Weighted clusters for the spin-1/2 XXZ model on the triakis triangular lattice with centred triangles, J = (1, 1, 1, 1), Δ = 1.5

Spins 1/2 sit on the infinite triakis triangular lattice with centred triangles. Its 2D cell has nine sites (A, B1, B2, C1 to C6), and A(1,0) is A shifted by (1,0) cells. Each cell's 27 bonds form four symmetry classes:
class 1, J₁ = 1: A–A(1,0), A–A(0,1), A–A(1,−1) (making a connected net)
class 2, J₂ = 1: A–B1, A–B1(−1,0), A–B1(0,−1), A–B2, A–B2(0,−1), A–B2(1,−1) (making a connected net)
class 3, J₃ = 1: A–C1, A–C1(1,−1), A–C2, A–C2(0,−1), A–C3, A–C3(0,−1), A–C4(−1,0), A–C4(0,−1), A–C5, A–C5(−1,0), A–C6, A–C6(1,0) (spokes, making a connected net)
class 4, J₄ = 1: B1–C2, B1–C4, B1–C5, B2–C1, B2–C3, B2–C6(0,1) (spokes, making three-arm stars)
H = Σ J (SˣᵢSˣⱼ + SʸᵢSʸⱼ + Δ SᶻᵢSᶻⱼ) counts each bond once, with Δ = 1.5 and ħ = 1. Bound the ground-state energy per site, e.

Bounds are rounded outwards (lower ones down, upper ones up). Unless stated otherwise, gaps and percentages come from the printed numbers.

Let t₁, t₂, t₃, t₄ be the means of ⟨SˣSˣ + SʸSʸ⟩ over each class and z₁, z₂, z₃, z₄ those of ⟨SᶻSᶻ⟩ over each class. Then e = (1/3)t₁ + (2/3)t₂ + (4/3)t₃ + (2/3)t₄ + 0.5 z₁ + z₂ + 2z₃ + z₄. One bond splits by its total Sᶻ, with levels −0.875, 0.125, 0.375. Term by term, e ≥ −3 × 0.875 = −2.6250.

Any state bounds e from above. These repeat a unit along the given cell vectors, perhaps with commuting or disjoint gates on top, so that interval arithmetic can evaluate them on the infinite lattice.
optimized unit | repeated by | e ≤
nine unentangled spins | (1,0) (0,1) | −0.4109
nine spins with 27 commuting gates exp(−iθSᶻSᶻ), one a bond, in local axes | (1,0) (0,1) | −0.5447
one 16-site, two 4-site and one 3-site cluster | (1,1) (1,−2) | −0.5425
one 16-site, two 4-site and one 3-site cluster joined by four 4-site gates | (1,1) (1,−2) | −0.5566

For Anderson's cluster bound, spread one cell's total couplings, 3 for t₁, 6 for t₂, 12 for t₃, 6 for t₄, 4.5 for z₁, 9 for z₂, 18 for z₃ and 9 for z₄, over the matching terms in a cluster, to make an operator W. Averaged over its symmetry copies, ⟨W⟩ = 9e in the ground state, so e ≥ λ/9 for its lowest eigenvalue λ. The weights can be tuned, and other terms added with weights that cancel over equivalent places, since neither changes that average. These are six of 50 clusters tried with tuned weights, each the best trade-off of bound and simplicity in its size range, except V, picked as a weaker contrast:
I, B1 with five of its six neighbours: B1, A, A(1,0), A(0,1), C2, C5
II, B1 with its six neighbours and one further site: B1, C4, A(1,0), A(0,1), A, C2, C5, C1(1,0)
III, B1 with its six neighbours and three further sites: B1, A, A(1,0), A(0,1), C2, C4, C5, C3, C1(1,0), C6(1,0)
IV, a class-1 bond with ten of its 40 neighbours: A, A(1,0), C5, C6(1,0), B1, B2(1,−1), A(0,1), A(1,−1), C2, C4, C1(1,−1), C3(1,−1)
V, a class-1 triangle with nine of its 52 neighbours: A, A(1,0), A(0,1), C3, C1(1,0), C6(1,0), B2, B2(1,0), B2(1,−1), A(1,1), A(1,−1), A(−1,1)
VI, a class-1 bond with twelve of its 40 neighbours: A, A(1,0), C5, C6(1,0), B1, B2(1,−1), A(0,1), A(1,−1), C2, C1(1,−1), C4, C3(1,−1), C1(1,0), C2(1,−1)

The table has certified lower bounds on e, with the number of free weights in brackets. The gap is from a row's best bound to the best trial state's energy, relative to that energy's magnitude, 0.5566.
cluster | sites | bonds by class | equal weights | tuned weights | added pair terms | added four-site terms | gap | seconds
I | 6 | 3+3+4+2 | −0.8772 | −0.7799 (6) | none free | −0.7472 (25) | 34% | 0.4
II | 8 | 3+3+8+3 | −0.7693 | −0.7293 (12) | −0.7264 (16) | −0.7248 (133) | 30% | 2
III | 10 | 3+3+12+3 | −0.7196 | −0.6962 (2) | none free | −0.6961 (3) | 25% | 0.7
IV | 12 | 5+6+12+6 | −0.7187 | −0.6802 (10) | −0.6773 (14) | not run | 22% | 2
V | 12 | 9+9+6+3 | −1.0142 | −0.7779 (4) | none free | not run | 40% | 2
VI | 14 | 5+6+16+6 | −0.6990 | −0.6497 (26) | −0.6424 (52) | not run | 15% | 29
On VI, tuned weights close 35% of the gap from −0.6990 and added pair terms 5.1%. The 10 sites of III beat the 12 of V by 0.0818.

Number the sites of IV from 1 to 12. Each row's terms share its weight evenly.
for | terms | equal weight | mean in a ground state of that W | tuned weight
t₁ | 1–2 | 0.6 | 0.126 | 1.13
t₁ | 1–7, 1–8, 2–7, 2–8 | 2.4 | 0.015 | 1.87
t₂ | 1–5, 1–6, 2–5, 2–6 | 4 | 0.017 | 4.78
t₂ | 5–7, 6–8 | 2 | 0.131 | 1.22
t₃ | 1–3, 1–4, 2–3, 2–4 | 4 | −0.279 | 5
t₃ | 1–9, 1–11, 2–10, 2–12 | 4 | −0.066 | 5.26
t₃ | 7–9, 7–10, 8–11, 8–12 | 4 | −0.316 | 1.74
t₄ | 3–5, 4–6 | 2 | −0.125 | 2.1
t₄ | 5–9, 5–10, 6–11, 6–12 | 4 | −0.289 | 3.9
z₁ | 1–2 | 0.9 | 0.079 | 1.8
z₁ | 1–7, 1–8, 2–7, 2–8 | 3.6 | 0.004 | 2.7
z₂ | 1–5, 1–6, 2–5, 2–6 | 6 | 0.007 | 6.54
z₂ | 5–7, 6–8 | 3 | 0.087 | 2.46
z₃ | 1–3, 1–4, 2–3, 2–4 | 6 | −0.150 | 7.47
z₃ | 1–9, 1–11, 2–10, 2–12 | 6 | −0.032 | 6.79
z₃ | 7–9, 7–10, 8–11, 8–12 | 6 | −0.170 | 3.74
z₄ | 3–5, 4–6 | 3 | −0.065 | 3.07
z₄ | 5–9, 5–10, 6–11, 6–12 | 6 | −0.158 | 5.93
Equal weights let t₃ be −0.316 on 7–9 but −0.066 on the equivalent 1–9. Tuning gives these two terms the weights 0.44 and 1.3, and both means become −0.198 in a mixture of the tuned W's lowest states. For total Sᶻ = 0, 1, 2, 3, 4, W's lowest levels are −6.1218, −6.1143, −6.1202, −4.5502, −2.7360, and no other sector goes below the least of them. With these rounded weights, interval Cholesky factorization proves W ≥ −6.1218, so e ≥ −0.6802.

That optimum still tells apart operators that the lattice makes equivalent. Added terms equalize the sets (a) and (b) in turn, each the best of up to four tried, using two of the four further free weights.
set | added terms | mean just before its turn | weight
(a) | SˣSˣ + SʸSʸ on 3–9, 3–10, 4–11, 4–12 | 0.089 | 1.9
(a) | SˣSˣ + SʸSʸ on 9–10, 11–12 | 0.073 | −1.9
(b) | Sᶻ₁Sᶻ₁₀, Sᶻ₁Sᶻ₁₂, Sᶻ₂Sᶻ₉, Sᶻ₂Sᶻ₁₁ | −0.019 | 1.1
(b) | Sᶻ₃Sᶻ₇, Sᶻ₄Sᶻ₈ | −0.036 | −1.1
The 18 earlier weights are now 1.75, 1.25, 5.22, 0.78, 5.31, 5.81, 0.88, 3.03, 2.97, 2.66, 1.84, 6.82, 2.18, 7.59, 6.47, 3.94, 1.47, 7.53. With this rounding, W ≥ −6.0989, so e ≥ −0.6777, a gain of 0.0025. With unrounded weights, the two steps bring 58% and 42% of the gain. The table's −0.6773 comes from a separate certificate, with all 14 free weights tuned to seven decimals.

The best lower bound is the table's entry for VI with added pair terms, whose certificate isn't printed. So −0.6424 ≤ e ≤ −0.5566, which is 0.1457 to 0.2315 below the unentangled state's −0.4109.
uncertified mean | optimum of cluster VI | best trial state | difference × coefficient in e
t₁ | 0.0011 | 0.0080 | 0.0023
t₂ | 0.0213 | 0.0256 | 0.0029
t₃ | −0.1482 | −0.0745 | 0.0983
t₄ | −0.2294 | −0.2513 | −0.0146
z₁ | 0.0314 | 0.1232 | 0.0459
z₂ | 0.0407 | 0.0837 | 0.0430
z₃ | −0.1090 | −0.1480 | −0.0780
z₄ | −0.1449 | −0.1588 | −0.0139
The last column adds up to 0.0859, which differs from cluster VI's gap of 0.0858 owing to rounding.

Retuning cluster IV, without added terms, at other values of Δ gives these bounds, beside some of its uncertified means:
Δ | e ≥ | z₁ | z₂ | z₃ | z₄
0 | −0.4027 | 0.02 | 0.02 | −0.08 | −0.10
0.5 | −0.4884 | 0.02 | 0.02 | −0.09 | −0.11
1 | −0.5798 | 0.02 | 0.03 | −0.10 | −0.13
2 | −0.7845 | 0.03 | 0.05 | −0.12 | −0.15
2.5 | −0.8916 | 0.04 | 0.06 | −0.12 | −0.15
3.5 | −1.1129 | 0.04 | 0.07 | −0.13 | −0.17
Used as a trial state at another Δ, the original ground state has energy e + ((1/3)z₁ + (2/3)z₂ + (4/3)z₃ + (2/3)z₄)(Δ − 1.5), which can't be below that row's bound. Since e ≤ −0.5566, Δ = 3.5 gives (1/3)z₁ + (2/3)z₂ + (4/3)z₃ + (2/3)z₄ ≥ (−1.1129 + 0.5566)/2 ≥ −0.279 and Δ = 0 gives (1/3)z₁ + (2/3)z₂ + (4/3)z₃ + (2/3)z₄ ≤ (−0.4027 + 0.5566)/(−1.5) ≤ −0.102.